Error bounds on the dipole moment μ_y of acrylic acid

Acrylic acid, C₃H₄O₂, has the SMILES C=CC(=O)O, whose order numbers its heavy atoms. It is held planar, with these (y, z) in Å: C1 (0.29, −1.56), C2 (−0.46, −0.46), C3 (0.17, 0.88), O4 (1.36, 1.12), O5 (−0.77, 1.86), H on C1 (−0.14, −2.56), H on C1 (1.38, −1.49), H on O5 (−0.28, 2.71). The other hydrogens lie on the outer bisectors, with C–H = 1.09 Å. Ĥ is the Coulomb Hamiltonian of 6 π electrons (32 more are frozen) in 5 orbitals: π₁² π₂² π₃² of Hartree–Fock (RHF) in cc-pVDZ, and the 2 virtual π combinations closest to the STO-3G space. Its rounded integrals define a finite-basis problem, not the continuum one. Energies are in mEh, with totals counted from E(RHF) = −265.678 Eh. The Fock levels are π₁ −625 (48% on O5), π₂ −483 (44% each on O4 and O5), π₃ −398 (47% on C2), π₄ 185 (37% on C1) and π₅ 362. Percentages are uncertified weights of orbitals on atoms and, below, of vectors in excitations i → a of the RHF determinant (only the largest are listed).

ψ is the lowest of 50 ¹A′ states (in Cs), and A is the dipole moment μ_y, Σqy over all charges q, about the centre of nuclear charge (in D). Operators are projected on these states. Atomic orbitals are the valence STO-3G functions, projected on the active orbitals and Löwdin-orthogonalized. Enclose ⟨A⟩ in ψ from the means E, a and standard deviations σ, Δ of Ĥ, A in trial states φ: Ritz vectors in the Hartree–Fock determinant's Krylov spaces. A sharp floor under the second level may be used. Bounds are rounded outwards. Widths are taken from the printed bounds; other table entries, intermediate steps and diagnostics use unrounded values.

As an exception, ratios quoted in the text come from the printed numbers. Bounds on sin θ and the margin after ± are rounded up, and the worst-case cos θ down.

The one-electron matrix of A has the rounded eigenvalues −5.92, −0.84, −0.37, 2.74, 4.14, and the frozen electrons add −2.09. Filling the unrounded ones from either end with 3 pairs gives A₋ = −16.4 ≤ A ≤ A₊ = 11. Shell by shell, RHF gives −2.0931 (frozen electrons) + 2×0.9499 (π₁) − 2×0.8737 (π₂) + 2×0.2612 (π₃) ≈ −1.418. The determinant's Δ² = 2×2.16² (π₂ → π₄) + 2×1.93² (π₃ → π₅) + 2×1.23² (π₂ → π₅) + 2×0.572² (π₁ → π₄) + … ≈ 4.53², and its σ² = 200² is 15% π₃² → π₄², 13% π₃² → π₅² and 11% π₃² → π₄ π₅. The second ¹A′ level (44% π₃ → π₄), rounded down, is β = 340. A verified Cholesky factorization of Ĥ − β plus a rank-one term proves that only ψ lies below it (this step needs the whole matrix, and is not timed below).

Write ψ = φ cos θ + χ sin θ, with χ ⊥ φ. Any admixture of levels above β adds to the spread of φ's energy, so (Temple, Eckart) tan θ ≤ σ/(β − E), which for Krylov 2 is 73.62/(340 + 41.0): at worst, sin θ = 0.1898 and cos θ = 0.9818. If B ⪰ 0 has mean b in φ, Cauchy–Schwarz gives ⟨B⟩ ≥ ⟨ψ|B|φ⟩²/b ≥ (b cos θ − Δ sin θ)²/b for a positive bracket (Weinhold). Here a = −1.34 and Δ = 4.022. For B = A + 16.4 the bracket is 15.06×0.9818 − 4.022×0.1898 = 14.02, so ⟨A⟩ ≥ −16.4 + 14.02²/15.06 ≈ −3.4. For B = 11 − A the bracket is 12.34×0.9818 − 4.022×0.1898 = 11.35, so ⟨A⟩ ≤ 11 − 11.35²/12.34 ≈ 0.6. Without Δ, the bound a ± (A₊ − A₋) sin θ = −1.34 ± 5.20 is 2.6 times as wide.

The same steps for each trial state, with the milliseconds taken to find it, give:
φ | dimension | ms | E | σ | a | Δ | sin θ ≤ | lower | upper
RHF | 1 | <0.1 | 0.0 | 200 | −1.42 | 4.53 | 0.508 | −8.9 | 5.4
Krylov 2 | 2 | 0.2 | −41.0 | 73.6 | −1.34 | 4.02 | 0.190 | −3.4 | 0.6
Krylov 4 | 4 | 0.3 | −46.2 | 16.3 | −1.17 | 4.01 | 0.0423 | −1.54 | −0.81
Krylov 6 | 6 | 0.4 | −46.5 | 4.48 | −1.12 | 4.02 | 0.0116 | −1.22 | −1.02
Krylov 8 | 8 | 0.5 | −46.5 | 0.810 | −1.113 | 4.01 | 0.00210 | −1.130 | −1.096
Krylov 12 | 12 | 0.6 | −46.5 | 0.0308 | −1.1129 | 4.01 | 7.98×10⁻⁵ | −1.1136 | −1.1122

The RHF value, −1.41821, is first excluded by Krylov 6, and Krylov 12 proves that correlation in this space raises ⟨A⟩ by 0.3046 to 0.3061 D. ⟨A⟩ is negative, as Krylov 4 is the first to prove. The width at Krylov 12 is 0.46% of 0.305, the distance from RHF's −1.418 to the uncertified true −1.113.

Diagonalization (uncertified) gives E₀ = −46.49 and ⟨A⟩ = −1.11281, and locates the slack. For some of the trial states, the table compares the bound on sin θ that an exact E₀ would allow with the true value, and then shows what the error χ is made of and how much it changes ⟨A⟩:
φ | E − E₀ | Eckart's √((E − E₀)/(β − E₀)) | true sin θ | χ | cosine of χ and (A − a)φ | linear term, sin 2θ ⟨χ, Aφ⟩ | ⟨A⟩ − a
Krylov 2 | 5.5 | 0.12 | 0.089 | 46% doubles | 0.30 | 0.22 | 0.23
Krylov 4 | 0.29 | 0.028 | 0.023 | 84% singles | 0.31 | 0.057 | 0.057
Krylov 6 | 0.017 | 0.0067 | 0.0048 | 48% doubles | 0.11 | 0.0042 | 0.0042
Krylov 8 | 0.00053 | 0.0012 | 0.00078 | 46% doubles | 0.023 | 0.00015 | 0.00015

At Krylov 4, the bound on sin θ is 1.8 times the truth: it allows for an error only 386 above E₀, while the root-mean-square excitation is 704.

With Krylov 12's sin θ ≤ 7.98×10⁻⁵, other observables are bounded too:
observable | range | RHF | a | Δ | lower | upper
C3–O5 spin correlation, the scalar product of the π spins on the two atoms | [−0.75, 0.25] | −0.0672 | −0.062680 | 0.208 | −0.062713 | −0.062646
quadrupole moment Θ_xx, ½Σq(3x² − r²) over all charges q, about the centre of nuclear charge (in ea₀²) | [−12.6, 7.9] | −2.4788 | −2.4082 | 3.73 | −2.4088 | −2.4076

Varying C3–O5 (moving its two sides rigidly), with new orbitals, Krylov 12 gives:
C3–O5 | β − E | σ | sin θ ≤ | range | a | Δ | lower | upper
1.20 Å | 392 | 0.0389 | 9.93×10⁻⁵ | [−15.5, 10.8] | −1.8441 | 4.04 | −1.8450 | −1.8433
1.36 Å | 386 | 0.0308 | 7.98×10⁻⁵ | [−16.4, 11] | −1.1129 | 4.01 | −1.1136 | −1.1122
1.50 Å | 384 | 0.0282 | 7.34×10⁻⁵ | [−17.2, 11.2] | −0.5510 | 3.95 | −0.5516 | −0.5503
1.60 Å | 382 | 0.0295 | 7.72×10⁻⁵ | [−17.6, 11.4] | −0.1995 | 3.90 | −0.2002 | −0.1989

So ⟨A⟩ rises at each step from 1.20 Å to 1.60 Å.